Saturation field of competing exchange on a partly triangle-decorated square-octagon lattice, J = (1, 0.5, −1)

Spins 1/2 sit on the infinite square-octagon lattice with an extra site joined to both ends of each bond of one kind. Its 2D cell has eight sites (A1 to A4, B1 to B4), and A4(0,−1) is A4 shifted by (0,−1) cells. Each cell's 14 bonds form three symmetry classes:
class 1, J₁ = 1: A1–A2, A1–A3, A2–A4, A3–A4 (original bonds, making squares)
class 2, J₂ = 0.5: A1–B1, A1–B4, A2–B1, A2–B2, A3–B3, A3–B4, A4–B2, A4–B3 (making octagons)
class 3, J₃ = −1: A1–A4(0,−1), A2–A3(−1,0) (original bonds, making dimers)
H = Σ J Sᵢ·Sⱼ − h Σ Sᶻᵢ counts each bond once, with ħ = 1. Bound h*, the least h at which the fully polarized state is a ground state.

Bounds are rounded outwards (lower ones down, upper ones up), and a tiny safety margin can shift even round values. Gaps come from the printed bounds.

Let p₁, p₂, p₃ average the singlet projector Π = 1/4 − S·S by class, and n average ν = 1/2 − Sᶻ. A cell's energy exceeds the polarized state's by −4p₁ − 4p₂ + 2p₃ + 8hn. Since 0 ≤ Πᵢⱼ ≤ νᵢ + νⱼ, and the antiferromagnetic couplings sum to 3 at A1 and 1 at B1, h* ≤ 3.

Give a magnon, or one flipped spin, the amplitudes u = 1, −1, −1, 1, 0, 0, 0, 0 on A1, A2, A3, A4, B1, B2, B3, B4 in every cell. A bond's Π is then (Δu)²/2, and by class Σ(Δu)² is 4 × 2² = 16, 8 × 1² = 8 and 0. So h* ≥ (16 + 0.5 × 8)/(2 × 4) = 5/2 = 2.5.

A search for compact bound states of two, three or four magnons found none that beats one magnon.

Spread the coefficients of −4p₁ − 4p₂ + 2p₃ + 8hn over a cluster to make an operator W, perhaps with added terms whose weights cancel over equivalent places. If W ≥ 0, then summing its symmetry copies shows that no state lies below the polarized one, so h* ≤ h. Here is one of 12 clusters tried with tuned weights, the best trade-off of bound and simplicity in its size range:
I, B1 with its two neighbours and two further sites: B1, A1, A2, A3(−1,0), A4(0,−1)
The table has the best h at which a search by Newton's method certified each, to 0.001, with the number of free weights in brackets.
cluster | sites | equal weights | tuned weights | added pair terms | added three-site terms | gap relative to 2.500 | seconds
I | 5 | 4.550 | 2.501 (1) | none free | none free | 0.040% | 0.3

At h = 2.51, number the sites of I from 1 to 5 and share out these weights evenly:
Π, class 1, total −4: −4 over 2–3
Π, class 2, total −4: −4 over 1–2, 1–3
Π, class 3, total 2: 2 over 2–5, 3–4
ν, A sites, total 10.04: 10.04 over 2, 3; 0 over 4, 5
ν, B sites, total 10.04: 10.04 over 1
With 1 to 5 flipped spins, W's lowest levels are 0.0099, 0.18, 0.49, 7.7, 20. Interval Cholesky factorization proves W ≥ 0.0098 outside the polarized state, where it vanishes, so h* ≤ 2.51. The table's 2.501 comes from a separate certificate at that h, with the weights tuned to seven decimals.

The best upper bound is the table's entry for I with tuned weights, whose certificate isn't printed. So 2.500 ≤ h* ≤ 2.501. The two sides are only 0.001 apart.